Keeping one direction of a positive remainder for a well between two plateaus

(a) A particle on the line has H = −d²/dx² + V with V = 8 tanh⁴x − (1/4) tanh²x + 2 tanh x (ħ²/2m = 1). E₀ is its lowest energy. Compare V with a solvable potential, then improve that bound by the Cauchy–Schwarz inequality.
(b) As in (a), with V = 8 tanh⁴x − tanh²x + 2 tanh x.
(c) As in (a), with V = 8 tanh⁴x − 4 tanh²x + 2 tanh x.

Bounds are rounded outwards (lower ones down, upper ones up). Percentages come from the rounded numbers as printed.

(a) Put t = tanh x ∈ (−1, 1), so that t′ = 1 − t² and V = 8t⁴ − t²/4 + 2t, which tends to 23/4 on the left and 39/4 on the right.

With the Rosen–Morse potential V₀ = 6t² + 2t, H₀ has levels eₙ = 6 − (2 − n)² − 1/(2 − n)² while 2 − n > 1, and a continuum from 4. It has φ = e^(−x/2) sech²x at energy e₀ = 7/4 and a gap Δ = 9/4 above it. The remainder P = V − V₀ + 5/4 is nonnegative,
  V − V₀ + 5/4 = 8t⁴ − 25t²/4 + 5/4 = 8(t² − 25/64)² + 15/512 ≥ 0
and dropping it gives E₀ ≥ 7/4 − 5/4 = 1/2.

Keep instead P ≥ |Pφ⟩⟨Pφ|/⟨P⟩ and H₀ ≥ e₀ + Δ(1 − |φ⟩⟨φ|). Their sum exceeds e₀ by at least the lower eigenvalue δ of a 2 × 2 matrix on the span of φ and Pφ, with trace Δ + ⟨P²⟩/⟨P⟩ and determinant Δ⟨P⟩. Averaging over the normalized φ², (n + 4)⟨tⁿ⁺¹⟩ = n⟨tⁿ⁻¹⟩ − ⟨tⁿ⟩, so ⟨t²⟩ = 1/4, ⟨t⁴⟩ = 1/8, ⟨t⁶⟩ = 5/64 and ⟨t⁸⟩ = 7/128. Then
  ⟨P⟩ = ⟨8t⁴ − 25t²/4 + 5/4⟩ = 1 − 25/16 + 5/4 = 11/16
  ⟨P²⟩ = ⟨64t⁸ − 100t⁶ + 945t⁴/16 − 125t²/8 + 25/16⟩ = 7/2 − 125/16 + 945/128 − 125/32 + 25/16 = 93/128
  trace = 9/4 + (93/128)/(11/16) = 291/88 and determinant = 99/64
so E₀ ≥ 1/2 + δ = 1/2 + 291/176 − √((291/176)² − 99/64) > 1.063. From above, φ itself gives E₀ ≤ 1/2 + 11/16 = 19/16 < 1.188.

So 1.063 ≤ E₀ ≤ 1.188, a gap of 6.9% of the zero-point energy (1.80). Numerically (uncertified) E₀ ≈ 1.1623. On the same scale the lower bounds 0.500 and 1.063 miss it by 37% and 5.5%, and the upper by 1.4%. The projection recovers 85% of what dropping P lost.

(b) Put t = tanh x ∈ (−1, 1), so that t′ = 1 − t² and V = 8t⁴ − t² + 2t, which tends to 5 on the left and 9 on the right.

With the Rosen–Morse potential V₀ = 6t² + 2t, H₀ has levels eₙ = 6 − (2 − n)² − 1/(2 − n)² while 2 − n > 1, and a continuum from 4. It has φ = e^(−x/2) sech²x at energy e₀ = 7/4 and a gap Δ = 9/4 above it. The remainder P = V − V₀ + 49/32 is nonnegative,
  V − V₀ + 49/32 = 8t⁴ − 7t² + 49/32 = 8(t² − 7/16)² ≥ 0
and dropping it gives E₀ ≥ 7/4 − 49/32 = 7/32.

Averaging over the normalized φ², (n + 4)⟨tⁿ⁺¹⟩ = n⟨tⁿ⁻¹⟩ − ⟨tⁿ⟩, so ⟨t²⟩ = 1/4, ⟨t⁴⟩ = 1/8, ⟨t⁶⟩ = 5/64 and ⟨t⁸⟩ = 7/128. Then
  ⟨P⟩ = ⟨8t⁴ − 7t² + 49/32⟩ = 1 − 7/4 + 49/32 = 25/32
  ⟨P²⟩ = ⟨64t⁸ − 112t⁶ + 147t⁴/2 − 343t²/16 + 2401/1024⟩ = 7/2 − 35/4 + 147/16 − 343/64 + 2401/1024 = 945/1024
  trace = 9/4 + (945/1024)/(25/32) = 549/160 and determinant = 225/128
so E₀ ≥ 7/32 + δ = 7/32 + 549/320 − √((549/320)² − 225/128) > 0.845. From above, φ itself gives E₀ ≤ 7/32 + 25/32 = 1.

So 0.845 ≤ E₀ ≤ 1.000, a gap of 8.9% of the zero-point energy (1.74). Numerically (uncertified) E₀ ≈ 0.9694. On the same scale the lower bounds 0.218 and 0.845 miss it by 43% and 7.1%, and the upper by 1.8%. The projection recovers 83% of what dropping P lost.

(c) Put t = tanh x ∈ (−1, 1), so that t′ = 1 − t² and V = 8t⁴ − 4t² + 2t, which tends to 2 on the left and 6 on the right.

With the Rosen–Morse potential V₀ = 6t² + 2t, H₀ has levels eₙ = 6 − (2 − n)² − 1/(2 − n)² while 2 − n > 1, and a continuum from 4. It has φ = e^(−x/2) sech²x at energy e₀ = 7/4 and a gap Δ = 9/4 above it. The remainder P = V − V₀ + 25/8 is nonnegative,
  V − V₀ + 25/8 = 8t⁴ − 10t² + 25/8 = 8(t² − 5/8)² ≥ 0
and dropping it gives E₀ ≥ 7/4 − 25/8 = −11/8.

Averaging over the normalized φ², (n + 4)⟨tⁿ⁺¹⟩ = n⟨tⁿ⁻¹⟩ − ⟨tⁿ⟩, so ⟨t²⟩ = 1/4, ⟨t⁴⟩ = 1/8, ⟨t⁶⟩ = 5/64 and ⟨t⁸⟩ = 7/128. Then
  ⟨P⟩ = ⟨8t⁴ − 10t² + 25/8⟩ = 1 − 5/2 + 25/8 = 13/8
  ⟨P²⟩ = ⟨64t⁸ − 160t⁶ + 150t⁴ − 125t²/2 + 625/64⟩ = 7/2 − 25/2 + 75/4 − 125/8 + 625/64 = 249/64
  trace = 9/4 + (249/64)/(13/8) = 483/104 and determinant = 117/32
so E₀ ≥ −11/8 + δ = −11/8 + 483/208 − √((483/208)² − 117/32) > −0.38. From above, φ itself gives E₀ ≤ −11/8 + 13/8 = 1/4 = 0.25.

Take ψ = φ = e^(−x) sech²x, so that ψ′/φ = −2t − 1. Averaging over the normalized φ², (n + 4)⟨tⁿ⁺¹⟩ = n⟨tⁿ⁻¹⟩ − 2⟨tⁿ⟩, so ⟨t⟩ = −1/2, ⟨t²⟩ = 2/5 and ⟨t⁴⟩ = 9/35. Then
  kinetic = ⟨4t² + 4t + 1⟩ = 8/5 − 2 + 1 = 3/5
  potential = ⟨8t⁴ − 4t² + 2t⟩ = 72/35 − 8/5 − 1 = −19/35
and E₀ ≤ 3/5 − 19/35 = 2/35 < 0.06.

So −0.38 ≤ E₀ ≤ 0.06, a gap of 28% of the zero-point energy (1.60). Numerically (uncertified) E₀ ≈ −0.005. On the same scale the lower bounds −1.38 and −0.38 miss it by 86% and 23%, and the upper bounds 0.25 and 0.06 by 16% and 4.1%. The projection recovers 73% of what dropping P lost.